Using the spin of an open shell in a 2-RDM bound: 7 electrons in 6 orbitals of Cu(CO)H₂

Cu(CO)H₂, trigonal planar at the metal. It lies in the yz plane. Bond lengths in Å: C–O 1.15. We keep 7 electrons in 6 localized ROHF/def2-SVP orbitals of the doublet, and freeze the other 38. Filled in the mean field: 1 = sp(C), 2 = πy(C–O), 3 = πx(C–O). Half filled: 4 = dyz(Cu). Empty: 5 = πx*(C–O), 6 = πy*(C–O).

H = Σ h_pq E_pq + ½ Σ (pq|rs)(E_pq E_rs − δ_qr E_ps), where E_pq = a_p†a_q + b_p†b_q, and a and b annihilate up and down electrons. Our bounds are for this finite model, defined by these rounded integrals, with h_pq = h_qp, (pq|rs) = (qp|rs) = (rs|pq) and all others zero. All energies are in millihartree.
h11 = −3283, h22 = −3439, h33 = −3438, h44 = −2342, h55 = −3021, h66 = −2943, h24 = 29, h26 = 67, h35 = 71, h46 = −188
(11|11) = 661, (11|22) = 371, (11|33) = 372, (11|44) = 379, (11|55) = 509, (11|66) = 501, (22|22) = 640, (22|33) = 586, (22|44) = 214, (22|55) = 493, (22|66) = 514, (33|33) = 640, (33|44) = 212, (33|55) = 528, (33|66) = 481, (44|44) = 922, (44|55) = 278, (44|66) = 289, (55|55) = 567, (55|66) = 510, (66|66) = 543
(12|12) = 17, (13|13) = 17, (14|14) = 9, (15|15) = 70, (16|16) = 67, (23|23) = 27, (24|24) = 6, (25|25) = 14, (26|26) = 138, (35|35) = 144, (36|36) = 13, (45|45) = 1, (46|46) = 24, (56|56) = 23
(11|24) = 18, (11|26) = 105, (11|35) = 107, (11|46) = 26, (22|24) = −33, (22|26) = −109, (22|35) = −96, (22|46) = 47, (33|24) = −29, (33|26) = −92, (33|35) = −112, (33|46) = 42, (44|24) = 33, (44|26) = 38, (44|35) = 43, (44|46) = −100, (55|24) = −7, (55|26) = 12, (55|35) = 19, (55|46) = 36, (66|24) = −6, (66|26) = 22, (66|35) = 13, (66|46) = 39
(12|14) = 9, (12|16) = 32, (13|15) = 32, (14|16) = 18, (23|25) = −8, (23|34) = −2, (23|36) = −8, (23|45) = 3, (23|56) = 17, (24|26) = 24, (24|35) = 21, (24|46) = −6, (25|34) = 2, (25|36) = 13, (25|56) = 4, (26|35) = 114, (26|46) = −5, (34|36) = 2, (35|46) = −6, (36|56) = 4, (45|56) = 3

How cheaply can we narrow the window on the energy E of the lowest doublet, and how much comes from its spin alone? The variational 2-RDM (two-electron reduced density matrix) lower bound, or bootstrap, is a semidefinite program. Its unknowns are the one- and two-body moments (expectation values), and it minimizes ⟨H⟩ under conditions that the true state meets. The moments that it finds, the minimizer, need not be those of any state. They can be taken real, and averaged over spin rotations and the changes of orbitals' signs that leave H unchanged. For an open shell, averaging over rotations makes the program smaller but the bound weaker. We start with the sum rules ⟨N⟩ = 7, ⟨E_pq N⟩ = 7⟨E_pq⟩ and ⟨S²⟩ = ¾, and with ⟨O†O⟩ ≥ 0 for every O that removes two electrons (the P condition), adds two (Q) or moves one (G). Our plan from the start is to take the state with Sz = S in place of the average over rotations. In the first step we compare that with some cheap conditions, and then we set a target for the gap. At each later step we try further conditions, going on to larger ones, up to a limit, if none gains much. We shortlist them by their results, and from that list keep the cheapest that meets the target, or else the cheapest that gains at least three quarters as much as the best.

For orbital 1, say, α1 = a1†a1, β1 = b1†b1, α1′ = 1 − α1, n1 = E11, m1 = 2 − n1, q1 = n1 − 1, S1 is its spin, and z1, s1 and d1 project on zero, single and double occupation. A configuration lists the number of electrons in each orbital. The upper bound comes from a trial state, here the lowest doublet eigenvector, at −14008.54. Its main configurations, with their weights rounded down, are 222100 93.7%, 211111 2.2%, 220120 1.3%, 202102 1.1%, 022120 0.32%, 022102 0.29%. Numbers are computed in floating point unless they are called proved. Proved bounds are rounded outwards. Unproved energies and gains can be off by 1 in their last digit, as we round them so that they add up. Working uses the printed numbers, an expectation value given without working uses the unrounded moments, and a 0 may be a small number rounded.

Step 1. P, Q and G give −14016.12, which leaves a gap of 7.58. We show a few of the moments, rounded, in units of 10⁻⁴. We mostly pick ones that differ a lot from the trial state's, or that a test below depends on.
moment | meaning | trial state | minimizer
d5 | πx*(C–O) doubly occupied | 189 | 260
d6 | πy*(C–O) doubly occupied | 164 | 260
S3·S4 | spin correlation of πx(C–O) and dyz(Cu) | −1 | 132
S4·S5 | spin correlation of dyz(Cu) and πx*(C–O) | 1 | 160
S4·S6 | spin correlation of dyz(Cu) and πy*(C–O) | −16 | −390
E64 | an electron from dyz(Cu) to πy*(C–O) | 48 | 319
E62² | a pair from πy(C–O) to πy*(C–O) | −2129 | −2441
Against the trial state, the minimizer changes the terms of H that move no electrons by +14.3. Among the others, it saves most on moving an electron from dyz(Cu) to πy*(C–O) (−6.9), then a pair from πy(C–O) to πy*(C–O) (−4.3), then a pair from πx(C–O) to πx*(C–O) (−4.0).

In this step we search separately for inequalities that involve the total spin, and reserve up to two numbered tests for them, even if other kinds of test promise more. To find the other numbered tests, we scan thousands of simple inequalities at the minimizer, and pick a few that it breaks, favouring short ones with a large estimated gain.

(1) Let T = S3 + S5, the spin of πx(C–O) and πx*(C–O), and R = S − T. They must couple to spin ½, so T·S = ½(S² + T² − R²) is 0 if T² = 0, and otherwise has these ranges: T² = ¾, −¼ to ¾; T² = 2, −½ to 1. So T² − T·S ≥ 0.
⟨T·R⟩ = ⟨S1·S3 + S2·S3 + S3·S4 + S3·S6 + S1·S5 + S2·S5 + S4·S5 + S5·S6⟩ = −15 + (−79) + 132 + 49 + 18 + 47 + 160 + (−44) = 268
With T·S = T² + T·R, ⟨T² − T·S⟩ = ⟨−T·R⟩ = −268, which is impossible. The trial state gives 20.1.

(2) While πy*(C–O) holds one electron, the other orbitals have spin 0 or 1, to make ½ in all. Then S6·S = ½(S² + S6² − (S − S6)²) is ¾ or −¼. So S6·S ≥ −¼ s6.
⟨S6·S⟩ = ⟨¾ s6 + S1·S6 + S2·S6 + S3·S6 + S4·S6 + S5·S6⟩ = ¾(193) + 13 + (−146) + 49 + (−390) + (−44) ≈ −373
⟨¼ s6 + S6·S⟩ = ¼(193) + (−373) ≈ −325, which is impossible. The trial state gives 65. Mixing in 325/390 ≈ 83% of the trial state would repair it, so alone it can close at most that much of the gap.

(3) The spin of dyz(Cu) can couple to πx*(C–O) only while that holds one electron, and S4·S5 is −¾ in a singlet and ¼ in a triplet. So S4·S5 ≤ ¼ s5.
⟨¼ s5 − S4·S5⟩ = ¼(203) − 160 ≈ −109, which is impossible. The trial state gives 63. So alone it can close at most 109/172 ≈ 63% of the gap.

Erdahl's T1 condition is ⟨O†O + OO†⟩ ≥ 0 for any sum O of products of three annihilators. The three-body terms cancel. T2 is like T1, but for products of a creator followed by two annihilators. T2′ extends T2 by letting each of its two squares add its own single annihilators, on any of the same orbitals, to O. Braces limit O to some orbitals. Three sets in braces give the orbitals for each of O's three factors. We can ask that a few orbitals have a positive reduced density matrix, with only the electron numbers and spins that the other orbitals can complete. Its higher moments are new unknowns, shared with any other condition on those orbitals.
A condition's cost is its number of Lagrange multipliers: one for an equation or inequality, and r(r + 1)/2 for each spin block with r rows, which makes 2034 for P, Q and G. Its least eigenvalue is that of its matrix at the current minimizer, in the moments' units, with a row for each distinct product of operators. Its gain is the rise in the bound when we add it and solve again. A density matrix has a row for each allowed state. Higher moments are chosen to make the least eigenvalue as large as possible, even where kept conditions share them.
Instead of averaging over rotations, we can take the member |ψ⟩ of the multiplet with Sz = S. Its up and down moments are then separate unknowns, the sum rules say that N↑ − 4, N↓ − 3 and S₊ = Σ a_p†b_p annihilate it, and each block has one change in Sz instead of one spin.
To search for good orbitals for a type of condition, we estimate the gains of many choices, solve with up to three of the most promising, and list the best. Other candidates may just take the orbitals of a numbered test. In all we solve with 18 conditions, and list 10.
condition | cost | least eigenvalue | gain
(3) alone | 1 | – | 0.28
(2) alone | 1 | – | 0.84
(2) for every choice of orbitals | 6 | – | 0.84
(1) for every choice of orbitals | 15 | – | 0.92
density matrix of {4,5} | 15 | −55 | 0.29
T1 on {1,3,4,5} | 220 | −190 | 1.21
T1 on {5,6}{1,2,3,5}{1,2,3,4,5} | 1082 | −192 | 2.64
T2′ on {4,5,6}†{5,6}{2,3,4} | 1252 | −187 | 2.31
T2 on {2,3,4,6}†{5,6}{2,3,5,6} | 1386 | −194 | 2.41
P, Q and G for Sz = S | 5772 | – | 2.83
Taking Sz = S gains most in this table, but we put a low cap on the others' cost. Adding all of T1 instead would gain 4.11 at a cost of 2695. As planned, we take Sz = S from now on, and the gap falls to 4.75. We set a target of 1.

Step 2.
moment | meaning | trial state | minimizer
z1 | sp(C) empty | 73 | 105
m1m3 | holes in sp(C) times holes in πx(C–O) | 8 | 185
α4 − β4 | spin density of dyz(Cu) | 9970 | 9888
α5 − β5 | spin density of πx*(C–O) | 3 | 49
E53² | a pair from πx(C–O) to πx*(C–O) | −2304 | −2562

The negative eigenvalues of the whole T2 matrix, over spin orbitals, add up to −5502 in those units, with most weight on products of the orbitals 2†15 (5%), 1†23 (5%), 3†16 (4%) and 3†15 (4%).

(4) The spin of sp(C) can't pair fully with πy(C–O), πx(C–O) and dyz(Cu) at once. They have spin j ≤ 3/2, and its product with a spin ½ is at least −(j + 1)/2. So S1·(S2 + S3 + S4) ≥ −(5/4) s1.
⟨(5/4) s1 + S1·S2 + S1·S3 + S1·S4⟩ = (5/4)(5) + (−14) + (−10) + (−8) = −25.75, which is impossible. The trial state gives 0.

(5) W = S1·S3 − 2 S1·S6 vanishes unless sp(C) has an unpaired electron. If only orbital 3 has one too, W ≥ −¾, and if only 6 has, W ≥ −½. If both have, W is −¼ in the quartet and ¼ ± ½√7 in the doublets. So, rounding down, W ≥ −(9/8) s1.
⟨(9/8) s1 + S1·S3 − 2 S1·S6⟩ = (9/8)(5) + (−10) − 2(18) ≈ −40, which is impossible. The trial state gives 0.

Spin-resolved P, Q and G count only the part of O|ψ⟩ whose spin equals its Sz = M ≥ 0. With O′ = [S₊, O] and O″ = [S₊, O′], its squared norm is ⟨O†O⟩ − ⟨O′†O′⟩/(2M + 2) + ⟨O″†O″⟩/(2(2M + 2)(2M + 3)). The quadrupole sum rules say that all two-body operators of spin 2 have zero expectation in a doublet.
We solve with 12 conditions, and list 10.
condition | cost | least eigenvalue | gain
(4) alone | 1 | – | 0.23
(5) alone | 1 | – | 0.21
T2 on {1,6} | 116 | −25 | 0.13
quadrupole sum rules | 120 | – | 0.19
T2′ on {1}†{1}{4,5,6} | 318 | −26 | 0.26
density matrices of {1,2,6}, {1,3,5} and {1,3,6} | 654 | – | 1.31
spin-resolved P | 786 | −0.07 | 0.00
spin-resolved Q | 786 | −6.5 | 0.05
T2 on {1,2,3}†{6}{1,2,3,6} | 1020 | −26 | 0.27
spin-resolved G | 3294 | −8.7 | 0.14
We keep the density matrices of {1,2,6}, {1,3,5} and {1,3,6}, and the gap falls to 3.44.

Step 3.
moment | meaning | trial state | minimizer
d5 | πx*(C–O) doubly occupied | 189 | 237
m1m2 | holes in sp(C) times holes in πy(C–O) | 8 | 99
m1q4 | holes in sp(C) times excess electrons in dyz(Cu) | 9 | 52
α2 − β2 | spin density of πy(C–O) | 31 | 53
α4 − β4 | spin density of dyz(Cu) | 9970 | 9939

The negative eigenvalues of T1 add up to −401, led by 256 (13%), 156 (10%), 356 (8%) and 355 (6%). Those of T2 add up to −2650, led by 2†15 (4%), 3†16 (4%), 6†26 (3%) and 3†25 (3%).

(6) This tests the amplitude for moving an electron from dyz(Cu) to πy*(C–O) with the T1 operators u = b1a4b4 and v = b1a4b6, writing (u,v) for ⟨u†v + vu†⟩.
(u,u) = ⟨β1α4β4 + β1′α4′β4′⟩ = ⟨β1′ − β1′α4 − β1′β4 + α4β4⟩ = 91 − 90 − 27 + 32 = 6
(v,v) = ⟨β1α4β6 + β1′α4′β6′⟩ = ⟨β1′ − β1′α4 − β1′β6 + α4β6⟩ = 91 − 90 − 55 + 330 = 276
(u,v) = ⟨−b6†b4β1′ + b6†b4α4⟩ = −23 + 94 = 71
For O = 4u − v, (O,O) = 16(6) + 276 − 8(71) = −196, which is impossible. The trial state gives 6.7.

(7) W = 5 S3·S5 − 3 S2·S5 vanishes unless πx*(C–O) has an unpaired electron. If only orbital 3 has one too, W ≥ −15/4, and if only 2 has, W ≥ −¾. If both have, W is ½ in the quartet and −4 or 3 in the doublets. So W ≥ −4 s5.
⟨4 s5 + 5 S3·S5 − 3 S2·S5⟩ = 4(235) + 5(−171) − 3(54) = −77, which is impossible. The trial state gives 7.2.

We solve with 20 conditions, and list 13. From a long list like this one we also drop some at random, but never the best of all.
condition | cost | least eigenvalue | gain
T1 on {1}{4}{4,6} | 22 | −12 | 0.17
T1 on {1,4,6} | 92 | −12 | 0.17
(7) for every choice of orbitals | 120 | – | 0.09
quadrupole sum rules | 120 | – | 0.09
density matrix of {2,3,5} | 218 | – | 0.27
density matrices of {2,3,5}, {2,5,6} and {3,5,6} | 654 | – | 0.57
spin-resolved P | 786 | −0.24 | 0.00
spin-resolved Q | 786 | −3.6 | 0.03
T2′ on {3,5}†{5}{2,4,6} | 854 | −31 | 0.31
T2 on {1,2,3}†{6}{1,2,3,6} | 1020 | 0.04 | 0.00
T2′ on {3,5}†{3,5}{2,4,6} | 2318 | −35 | 0.70
T1 on {1,2,3,5,6} | 2660 | −38 | 0.81
spin-resolved G | 3294 | −4.5 | 0.09
The last addition has cut the gain of T2 on {1,2,3}†{6}{1,2,3,6} from 0.27 to 0.00. We keep T2′ on {3,5}†{3,5}{2,4,6}, and the gap falls to 2.74.

Step 4.
moment | meaning | trial state | minimizer
n5 | electrons in πx*(C–O) | 635 | 699
m1q4 | holes in sp(C) times excess electrons in dyz(Cu) | 9 | 40
α4 − β4 | spin density of dyz(Cu) | 9970 | 9938
α5 − β5 | spin density of πx*(C–O) | 3 | 22
E62E53 | electrons from πy(C–O) to πy*(C–O) and from πx(C–O) to πx*(C–O) | −2838 | −2999
Against the trial state, the minimizer changes the terms of H that move no electrons by +5.84. Among the others, it saves most on moving two electrons from πy(C–O) and πx(C–O) to πx*(C–O) and πy*(C–O) (−3.71), then a pair from πy(C–O) to πy*(C–O) (−1.71), then a pair from πx(C–O) to πx*(C–O) (−1.52).

The negative eigenvalues of T1 add up to −227, led by 266 (9%), 144 (9%), 355 (9%) and 155 (8%). Those of T2 add up to −1384, led by 2†15 (5%), 2†26 (4%), 1†26 (4%) and 2†35 (3%).

(8) This tests the amplitude for moving an electron from dyz(Cu) to πy*(C–O) with the T1 operators u = b1a4b4, v = b1a4b6 and w = b1b4a6.
(u,u) = ⟨β1α4β4 + β1′α4′β4′⟩ = ⟨β1′ − β1′α4 − β1′β4 + α4β4⟩ = 87 − 86 − 20 + 30 = 11
(v,v) = ⟨β1α4β6 + β1′α4′β6′⟩ = ⟨β1′ − β1′α4 − β1′β6 + α4β6⟩ = 87 − 86 − 44 + 323 = 280
(w,w) = ⟨β1β4α6 + β1′β4′α6′⟩ = ⟨β1′ − β1′β4 − β1′α6 + β4α6⟩ = 87 − 20 − 49 + 26 = 44
(u,v) = ⟨−b6†b4β1′ + b6†b4α4⟩ = −15 + 91 = 76
(u,w) = ⟨a6†a4β1′ − a6†a4β4⟩ = −1 − 9 = −10
(v,w) = ⟨−a4†b6†b4a6⟩ = −20
For O = 8u − 2v + w, (O,O) = 64(11) + 4(280) + 44 − 32(76) + 16(−10) − 4(−20) = −644, which is impossible. The trial state gives 41.

We solve with 21 conditions, and list 12.
condition | cost | least eigenvalue | gain
quadrupole sum rules | 120 | – | 0.04
density matrix of {1,4,6} | 218 | – | 0.15
T2 on {2,3}†{2,3}{5,6} | 672 | −7.6 | 0.05
spin-resolved P | 786 | −1.4 | 0.00
spin-resolved Q | 786 | −1.9 | 0.02
density matrices of {2,3,5}, {2,3,6}, {2,4,6} and {2,5,6} | 872 | – | 0.26
T2′ on {2,3,5}†{2,3}{5,6} | 2136 | −12 | 0.09
T1 on {1,2,3,5,6} | 2660 | −22 | 0.28
spin-resolved G | 3294 | −5.3 | 0.03
T2 on {2,3,6}†{5,6}{2,3,4,5,6} | 5292 | −13 | 0.14
all of T1 | 8610 | −27 | 0.63
T2 on {1,2,3,5,6}†{1,2,5,6}{1,2,3,5,6} | 31620 | −31 | 0.90
We keep T2 on {1,2,3,5,6}†{1,2,5,6}{1,2,3,5,6}, and the gap falls to 1.84.

Step 5. The unit is now 10⁻⁵.
moment | meaning | trial state | minimizer
m1q4 | holes in sp(C) times excess electrons in dyz(Cu) | 85 | 307
α4 − β4 | spin density of dyz(Cu) | 99702 | 99418
α5 − β5 | spin density of πx*(C–O) | 32 | 169
S4·S6 | spin correlation of dyz(Cu) and πy*(C–O) | −156 | −266
E62E53 | electrons from πy(C–O) to πy*(C–O) and from πx(C–O) to πx*(C–O) | −28380 | −29160

The negative eigenvalues of T1 add up to −638, led by 144 (21%), 446 (10%), 114 (8%) and 266 (7%). Those of T2 add up to −3947, led by 1†26 (5%), 3†35 (4%), 2†26 (3%) and 6†26 (3%).

(9) This tests the amplitude for moving an electron from dyz(Cu) to πy*(C–O) with the T1 operators u = a1a4b4, v = a1a4b6 and w = a1b4a6.
(u,u) = ⟨α1α4β4 + α1′α4′β4′⟩ = ⟨α1′ − α1′α4 − α1′β4 + α4β4⟩ = 812 − 809 − 156 + 300 = 147
(v,v) = ⟨α1α4β6 + α1′α4′β6′⟩ = ⟨α1′ − α1′α4 − α1′β6 + α4β6⟩ = 812 − 809 − 344 + 3098 = 2757
(w,w) = ⟨α1β4α6 + α1′β4′α6′⟩ = ⟨α1′ − α1′β4 − α1′α6 + β4α6⟩ = 812 − 156 − 423 + 234 = 467
(u,v) = ⟨−b6†b4α1′ + b6†b4α4⟩ = −150 + 926 = 776
(u,w) = ⟨a6†a4α1′ − a6†a4β4⟩ = −29 − 78 = −107
(v,w) = ⟨−a4†b6†b4a6⟩ = −174
For O = 8u − 2v + w, (O,O) = 64(147) + 4(2757) + 467 − 32(776) + 16(−107) − 4(−174) = −4945, which is impossible. The trial state gives 412.

condition | cost | least eigenvalue | gain
T1 on {1,4,6} | 92 | −75 | 0.12
quadrupole sum rules | 120 | – | 0.02
spin-resolved Q | 786 | −13 | 0.01
spin-resolved P | 786 | −1.7 | 0.00
density matrices of {1,2,4}, {1,4,6}, {2,4,6} and {4,5,6} | 872 | – | 0.20
spin-resolved G | 3294 | −20 | 0.01
all of T1 | 8610 | −78 | 0.20
T2′ on {1,2,3,5}†{1,2,5}{1,3,4,5,6} | 29412 | −103 | 0.21
T2 on {1,2,3,5,6} | 33350 | −61 | 0.22
We keep the density matrices of {1,2,4}, {1,4,6}, {2,4,6} and {4,5,6}, and the gap falls to 1.64.

Step 6. The unit is now 10⁻⁴.
moment | meaning | trial state | minimizer
m2 | holes in πy(C–O) | 538 | 569
n5 | electrons in πx*(C–O) | 635 | 669
α4 − β4 | spin density of dyz(Cu) | 9970 | 9952
α5 − β5 | spin density of πx*(C–O) | 3 | 11
E62E53 | electrons from πy(C–O) to πy*(C–O) and from πx(C–O) to πx*(C–O) | −2838 | −2907

The negative eigenvalues of T2 add up to −225, led by 3†35 (6%), 5†35 (4%), 3†25 (4%) and 6†26 (4%).

condition | cost | least eigenvalue | gain
quadrupole sum rules | 120 | – | 0.01
spin-resolved Q | 786 | −0.27 | 0.00
spin-resolved P | 786 | −0.10 | 0.00
density matrices of {1,2,3}, {1,2,5}, {1,3,4} and {1,4,5} | 872 | – | 0.00
spin-resolved G | 3294 | −1.3 | 0.01
T2 on {1,2,3,5,6} | 33350 | −5.5 | 0.24
T2 on {1,2,3,4,5,6}†{3,5}{1,2,3,4,5,6} | 33420 | −11 | 0.49
We keep T2 on {1,2,3,4,5,6}†{3,5}{1,2,3,4,5,6}, and the gap falls to 1.15.

We stop here, at our limit of six steps.

The bound falls short of the target. All three spin-resolved conditions and the quadrupole sum rules, in place of our additions, would leave 4.42. Leaving out each addition in turn would lose 0.00, 0.00, 0.47, 0.11 and 0.49. For comparison, P, Q and G for Sz = S would leave 2.20 with all of T1 at a cost of 8610, or 0.36 with all of T2′ at a cost of 109632.

For the conditions that we kept, the Lagrange multipliers write H as a constant plus terms with nonnegative expectation values (a sum-of-squares certificate, too long to print). Rounding them and the trial state, checking in exact arithmetic and rounding the result outwards proves −14009.69 ≤ E ≤ −14008.53.
Evaluating the certificate in the trial state shows where the remaining gap is, rounded so as to add up: 0.05 in Q, 0.40 in G, 0.02 in the density matrices of {1,2,6}, {1,3,5} and {1,3,6}, 0.39 in T2 on {1,2,3,5,6}†{1,2,5,6}{1,2,3,5,6}, 0.02 in the density matrices of {1,2,4}, {1,4,6}, {2,4,6} and {4,5,6} and 0.27 in T2 on {1,2,3,4,5,6}†{3,5}{1,2,3,4,5,6}. The other conditions have under 0.01 each.